Particular solutions in a convex quadrilateral

The vertices are A(0, 0), B(3, 1), C(4, 4) and D(1, 2), anticlockwise. Enclose the lowest eigenvalues of the continuum −∇² with hard walls.

Bounds are rounded outwards (lower ones down, upper ones up), and the relative error ε is rounded up.

In polar coordinates about a corner, with θ = 0 on the next side and continuous across the polygon, write [ν] = J_ν(2.12r) sin νθ. If ν is a multiple of 180°/angle, this vanishes on both adjacent sides. The sum u of the terms below solves −∇²u = 2.12²u exactly, and is fitted to be small on the walls. Every fit starts from an accurate finite-element estimate of the level.

corner | angle | terms | r, θ at (2, 1.6) | value there
A | 45° | 0.03[4] + 0.27[8] | 2.561, 20.2° | 0.014
B | 126.87° | 2.19[1.419] − 0.15[2.838] + 0.47[4.256] + 1.29[5.675] − 1.72[7.094] | 1.166, 77.5° | 1.113
C | 37.87° | −2.97[4.752] | 3.124, 16.5° | −1.052
D | 150.26° | 1.13[1.198] − 1.53[2.396] − 0.79[3.594] − 0.8[4.792] + 0.54[5.990] + 0.52[7.188] | 1.077, 94.8° | 0.925

side | u at its midpoint, corner by corner | proved bound on its size along the side
AB | 0.431 − 0.437 = −0.006 | 0.022
BC | 0.0499 − 0.0614 = −0.0115 | 0.014
CD | −0.069 + 0.058 = −0.011 | 0.023
DA | −0.3947 + 0.3929 = −0.0018 | 0.018

On the disc of radius 0.85 about (2, 1.6), the angular mean of u is 1.000 J₀(2.12r), whose square integrates to 1.000²π×0.85²(J₀² + J₁²), with J₀ = 0.339 and J₁ = 0.582 at the rim. So ‖u‖ ≥ 1.01. Then ε = (wall maximum)√area/‖u‖ ≤ 0.023√6/1.01 ≤ 0.056, and Moler–Payne puts a level between 2.12²/(1 ± ε), in [4.25, 4.77]. It is λ₁, since finite elements prove λ₂ ≥ 7.79. Longer sums, with the wavenumber refitted, give:

terms | relative error ε | lower | upper | time
16 | 0.047 | 4.28 | 4.71 | 0.1 s
24 | 0.00081 | 4.4291 | 4.4364 | 0.1 s
32 | 0.00021 | 4.4318 | 4.4337 | 0.2 s
40 | 9.8×10⁻⁵ | 4.43231 | 4.43319 | 0.2 s
48 | 1.1×10⁻⁵ | 4.432701 | 4.432799 | 0.2 s

With one corner left out and all 32 terms placed at the others, ε is 0.019 without D (ν = 1.198), 0.013 without B (ν = 1.419), 0.0018 without A (ν = 4) and 0.00020 without C (ν = 4.752).

Higher levels are enclosed in the same way, and numbered by finite-element bounds on their neighbours.

level | the one before ≤ | the next ≥ | ε, 48 terms | enclosure
2 | 4.44 | 11.5 | 1.2×10⁻⁶ | 7.859314 to 7.859334
3 | 7.86 | 14.1 | 3.8×10⁻⁶ | 11.635405 to 11.635494
4 | 11.7 | 16.0 | 2.0×10⁻⁵ | 14.34045 to 14.34104